A parabolic quantum dot with Rashba coupling in a magnetic field

An electron in the continuum plane has H = ½π² + 2r² + (σ_xπ_y − σ_yπ_x), with π = p + 1.5(−y, x) for a field B = 3, Pauli matrices σ and ħ = m = e = 1. Enclose E, the lowest level with J = L_z + σ_z/2 = −3/2.

Bounds, including intermediate ones, are rounded outwards (lower ones down, upper ones up). Relative gaps and percentages come from the printed numbers.

The Fock–Darwin frequencies are Ω = √(4 + 2.25) = 2.5 and Ω ± B/2 = 4 and 1. With n₊ and n₋ circular quanta, L_z = n₊ − n₋ and the energy is 2.5 + 4n₊ + n₋. The coupling raises n₊ while turning ↑ to ↓, with the squared element (1·4)²(n₊ + 1)/2.5 = 6.4(n₊ + 1), and raises n₋ while turning ↓ to ↑, with 0.4(n₋ + 1). The sector is a chain with energies aᵢ and bonds bᵢ from i to i + 1:
i | n₊, n₋, spin | aᵢ | bᵢ²
0 | 0, 1, ↓ | 3.5 | 0.8
1 | 0, 2, ↑ | 4.5 | 6.4
2 | 1, 2, ↓ | 8.5 | 1.2
3 | 1, 3, ↑ | 9.5 | 12.8
4 | 2, 3, ↓ | 13.5 | 1.6
5 | 2, 4, ↑ | 14.5 | 19.2
6 | 3, 4, ↓ | 18.5 | 2
7 | 3, 5, ↑ | 19.5 | 25.6

Read as a gauge field, the coupling costs 1, and the diamagnetic inequality gives H ≥ 2 − 1 = 1. Completing a square on each mode instead leaves 2.5 − 1.6 for ↑ and 2.5 − 0.4 for ↓, so H ≥ 0.9.

Cutting the chain gives upper bounds. For lower bounds, Cauchy–Schwarz trades each bond b of the tail for shifts −w and −b²/w of its two sites. If the tail then stays above ε, there are at most as many levels below ε as negative pivots dᵢ = aᵢ − ε − bᵢ²/dᵢ₊₁.

Keep 3 sites, with w alternating between 0.22 and 1.3 from b₂ on. Site 3 becomes 9.5 − 1.3 − 1.2/0.22 ≥ 2.745, and site 4 becomes 13.5 − 0.22 − 12.8/1.3 ≥ 3.433. Every two sites these rise by 3.2 and 0.077. At ε = 2.545:
  d₂ = 5.955 − 0.22 ≈ 5.735
  d₁ = 1.955 − 6.4/5.735 ≈ 0.83905
  d₀ = 0.955 − 0.8/0.83905 ≈ 0.0015
With no negative pivots, E ≥ 2.545. The plain cut at ε = 2.566 has
  d₂ = 5.934
  d₁ = 1.934 − 6.4/5.934 ≈ 0.85547
  d₀ = 0.934 − 0.8/0.85547 ≈ −0.0012
With one negative pivot, E ≤ 2.566.

Keep 6 sites, with w alternating between 1.3 and 0.13 from b₅ on. Site 6 becomes 18.5 − 0.13 − 19.2/1.3 ≥ 3.6007692, and site 7 becomes 19.5 − 1.3 − 2/0.13 ≥ 2.8153846. Every two sites these rise by 0.077 and 1.9. At ε = 2.5467722:
  d₅ = 11.9532278 − 1.3 ≈ 10.653
  d₄ = 10.9532278 − 1.6/10.653 ≈ 10.80304
  d₃ = 6.9532278 − 12.8/10.80304 ≈ 5.768376
  d₂ = 5.9532278 − 1.2/5.768376 ≈ 5.74519698
  d₁ = 1.9532278 − 6.4/5.74519698 ≈ 0.83925381
  d₀ = 0.9532278 − 0.8/0.83925381 ≈ 0.000000075
With no negative pivots, E ≥ 2.5467722. The plain cut at ε = 2.5467783 has
  d₅ = 11.9532217
  d₄ = 10.9532217 − 1.6/11.95322 ≈ 10.8193666
  d₃ = 6.9532217 − 12.8/10.8193666 ≈ 5.77015799
  d₂ = 5.9532217 − 1.2/5.77015799 ≈ 5.745255124
  d₁ = 1.9532217 − 6.4/5.745255124 ≈ 0.839258984
  d₀ = 0.9532217 − 0.8/0.839258984 ≈ −0.00000015
With one negative pivot, E ≤ 2.5467783.

In exact arithmetic, with gaps relative to the oscillator energy 2.5:
sites | first w | lower | upper | relative gap | seconds
1 | 1.1 | 2.3 | 3.6 | 0.52 | 0.03
2 | 1.3 | 2.44 | 2.98 | 0.22 | 0.04
3 | 0.22 | 2.545 | 2.566 | 0.0084 | 0.03
4 | 1.3 | 2.5463 | 2.5501 | 0.0015 | 0.03
5 | 0.16 | 2.546768 | 2.546827 | 2.4e-5 | 0.04
6 | 1.3 | 2.5467722 | 2.5467783 | 2.4e-6 | 0.04
8 | 1.3 | 2.5467726785 | 2.5467726825 | 1.6e-9 | 0.04

The eigenstate's weights on sites 0 to 5 are about 0.42286, 0.48028, 0.09312, 0.00336, 3.7e-4 and 5.1e-6 (uncertified). They give ⟨σ_z⟩ ≈ −0.033. Second-order perturbation theory from site 0 gives 3.5 − 0.8/1 ≈ 2.700, which is above the best upper bound by 6.1% of 2.5.

The lowest level at six values of J:
J | without the coupling | lower | upper
3/2 | 6.5 | 4.38205 | 4.38206
1/2 | 2.5 | 1.25968 | 1.25969
−1/2 | 2.5 | 1.78824 | 1.78825
−3/2 | 3.5 | 2.54677 | 2.54678
−5/2 | 4.5 | 3.35880 | 3.35881
−7/2 | 5.5 | 4.19907 | 4.19908
Of these, J = 1/2 is the lowest. Any other J has n₊ ≥ 2 or n₋ ≥ 4, so its quanta carry at least 4. Completing squares with a share 0.65 of that energy absorbs the coupling, and leaves at least 2.5 + 0.35·4 + min(−1.6/0.65, −0.4/0.65) ≥ 1.438, so J = 1/2 is the ground state.